Josephson array at offset charge 1/2 on the triangular tube: moment bootstrap

On the infinite triangular tube (three legs, joined by a triangle of rungs at every step), each site has a phase θ and an integer charge n = −i∂/∂θ. A site has 2 leg bonds and 2 rung bonds. With ν = n − 1/2 and θ_ij = θ_i − θ_j,
H = ½ Σ ν_i² − 0.1 Σ_leg cos θ_ij − 0.2 Σ_rung cos θ_ij.
Bound the ground-state energy per site, e.

Bounds and proved ranges are rounded outwards (lower ends down, upper ends up). Gaps come from the rounded bounds.

A first lower bound is an uncertainty relation. Let C + iS = 0.1 Σ_leg exp i(θ − θ_j) + 0.2 Σ_rung exp i(θ − θ_j) around a site, so that C² + S² ≤ 0.36. For A = ν − i(2/3)S, A†A ≥ 0 reads ν² ≥ (2/3)C − (4/9)S². A site's energy is at least ½ν² − ½C ≥ (2/9)C² − (1/6)C − 0.08, so e ≥ −0.11125. Using instead ν² ≥ 1/4 and C ≤ 0.6 gives −0.175.

Trial states give the upper bounds 0.0258 from a mean-field product with ⟨n⟩ = 0.50 and |⟨exp iθ⟩| = 0.64; 0.0163 from a product of clusters of 3 sites; 0.0156, 0.0129, 0.0123 and 0.0120 from matrix-product states of bond dimension 2, 4, 8 and 12.

The bootstrap works with the moments of a large periodic lattice's ground state, which stays a ground state when averaged over the space group, complex conjugation, the global phase and (θ, ν) → (−θ, −ν). Let 1 be a neighbour of site 0 across a leg bond and 2 be a neighbour across a rung bond, with a prime for another such neighbour, and average over the choices. Products are Weyl-ordered. Then
e = ½⟨ν²⟩ − 0.1⟨cos(θ₀ − θ₁)⟩ − 0.2⟨cos(θ₀ − θ₂)⟩.
Minimizing this under constraints that the ground state obeys gives a lower bound. For any operators O, the matrix ⟨O†O′⟩ is positive (positivity), and ⟨[H, O]⟩ = 0 (stationarity). As no O can lower the energy, the matrix G(O, O′) = ½⟨O†[H, O′] + O′†[H, O]⟩ is positive too (stability). For example,
⟨[H, ν₀ exp i(θ₀ − θ₁)]⟩ = −0.05 − 0.05⟨cos(θ₁ − θ₁′)⟩ − 0.2⟨cos(θ₁ − θ₂)⟩ − ⟨ν₀ν₁ cos(θ₀ − θ₁)⟩ + ⟨ν₀² cos(θ₀ − θ₁)⟩ + 0.05⟨cos(2θ₀ − 2θ₁)⟩ + 0.05⟨cos(2θ₀ − θ₁ − θ₁′)⟩ + 0.2⟨cos(2θ₀ − θ₁ − θ₂)⟩ = 0
⟨[H, ν₀ exp i(θ₀ − θ₂)]⟩ = −0.1 − 0.1⟨cos(θ₁ − θ₂)⟩ − 0.1⟨cos(θ₂ − θ₂′)⟩ − ⟨ν₀ν₂ cos(θ₀ − θ₂)⟩ + ⟨ν₀² cos(θ₀ − θ₂)⟩ + 0.1⟨cos(2θ₀ − 2θ₂)⟩ + 0.1⟨cos(2θ₀ − θ₁ − θ₂)⟩ + 0.1⟨cos(2θ₀ − θ₂ − θ₂′)⟩ = 0
G(ν, ν) = 0.1⟨cos(θ₀ − θ₁)⟩ + 0.2⟨cos(θ₀ − θ₂)⟩
G(exp(iθ), exp(iθ)) = 1/2
G(ν exp(iθ), ν exp(iθ)) = 1/8 + (3/2)⟨ν²⟩ + 0.1⟨cos(θ₀ − θ₁)⟩ + 0.2⟨cos(θ₀ − θ₂)⟩
G(exp(iθ), ν exp(iθ)) = 1/4 + ⟨ν²⟩

The first rung is positivity for the operators 1, ν₀, and ν_j and exp ±iθ_0j for the 4 neighbours j of site 0. Later rungs add stationarity and stability, which grow with the moments in use, and these groups of operators (not counting any that the first rung has):
phases (29 operators): exp iθ within five steps
far (58 operators): ν and exp iθ_ij on bonds with an end within two steps
two-step (24 operators): exp iθ_ik for two-step paths ijk that contain site 0
doubles (44 operators): exp 2iθ_ij on bonds at site 0, and exp ±i(θ_ji + θ_jk) for paths ijk that contain site 0
kicks (26 operators): exp iθ_i times 1, ν_i, ν_j or exp iθ_ij on the same bonds
currents (16 operators): ν_i exp ±iθ_ij there
integers: ⟨O†N(N − 1)O′⟩ is positive for phase factors O, as N = n₀ or n₀ + n_j is a whole number
Each dual certificate is checked in interval arithmetic. Its residual is controlled by a priori bounds from ⟨ν²⟩ ≤ 0.86, which holds because e is at most the energy of n = 0.

Each row keeps the earlier constraints. Where there was a choice, the first column shows the gap that each candidate would leave, and the best was taken. Gaps to 0.0120 are relative to the best trial state's gain over the state n = 0, which is 1/8 − 0.0120 = 0.1130.
gap if added | added | moments | largest matrix | e ≥ | gap | seconds (other candidates excluded)
– | first rung | 14 | 14 | −0.0798 | 81% | 0.02
phases 81%, far 77%, two-step 70%, doubles 59%, kicks 53%, currents 53%, integers 62%, stationarity 81%, stability 81% | kicks | 44 | 26 | −0.0482 | 53% | 0.03
phases 51%, far 53%, two-step 52%, doubles 53%, currents 53%, integers 27%, stationarity 52%, stability 53% | integers | 88 | 26 | −0.0188 | 27% | 0.06
phases 21%, far 27%, two-step 27%, doubles 27%, currents 20%, stationarity 24%, stability 25% | currents | 91 | 30 | −0.0104 | 20% | 0.07
phases 13%, far 15%, two-step 14%, doubles 17%, stationarity 19%, stability 19% | phases | 135 | 50 | −0.0026 | 13% | 0.1
far 13%, two-step 12%, doubles 12%, stationarity 13%, stability 13% | two-step | 278 | 54 | −0.0016 | 12% | 0.2
far 12%, doubles 12%, stationarity 12%, stability 12% | doubles | 423 | 98 | −0.0011 | 12% | 0.4
far 11%, stationarity 11%, stability 11% | stationarity | 423 | 98 | −0.0005 | 11% | 0.4
far 11%, stability 11% | far | 610 | 154 | −0.0002 | 11% | 1
– | stability | 954 | 154 | 0.0001 | 11% | 4
The last rung has 96 stationarity equations. Its gap is 42% without integers, 13% without currents and still 11% without any one of doubles, two-step, far, stationarity, kicks, phases or stability.

Some optimal moments of the first and last rungs follow. They are uncertified, and quantities at an optimum use their unrounded values. Extremizing a moment on the last rung, with the energy held below the best trial state's, proves a range for it. A dash marks a first-rung moment that isn't in e.
moment | first rung | last rung | proved range
⟨ν²⟩ | 0.113 | 0.288 | 0.268 to 0.331
⟨cos(θ₀ − θ₁)⟩ | 0.46 | 0.44 | 0.24 to 0.51
⟨cos(θ₀ − θ₂)⟩ | 0.45 | 0.50 | 0.40 to 0.54
⟨ν₀ν₁⟩ | – | −0.03 | −0.12 to 0.08
⟨cos(2θ₀ − 2θ₁)⟩ | – | 0.01 | −0.08 to 0.11
At the last optimum, G(exp(iθ), ν exp(iθ))² ≤ G(exp(iθ), exp(iθ)) G(ν exp(iθ), ν exp(iθ)) reads 0.538² ≤ 0.500 × 0.701. In all, 0.0001 ≤ e ≤ 0.0120.

With kicks, integers, currents, phases and two-step added, at other Josephson couplings:
factor | e ≥ | trial state's e | ⟨ν²⟩
1/4 | 0.0979 | 0.1017 | 0.249 to 0.271
1/2 | 0.0678 | 0.0749 | 0.249 to 0.303
2 | −0.167 | −0.141 | 0.28 to 0.55
4 | −0.556 | −0.530 | 0.39 to 0.78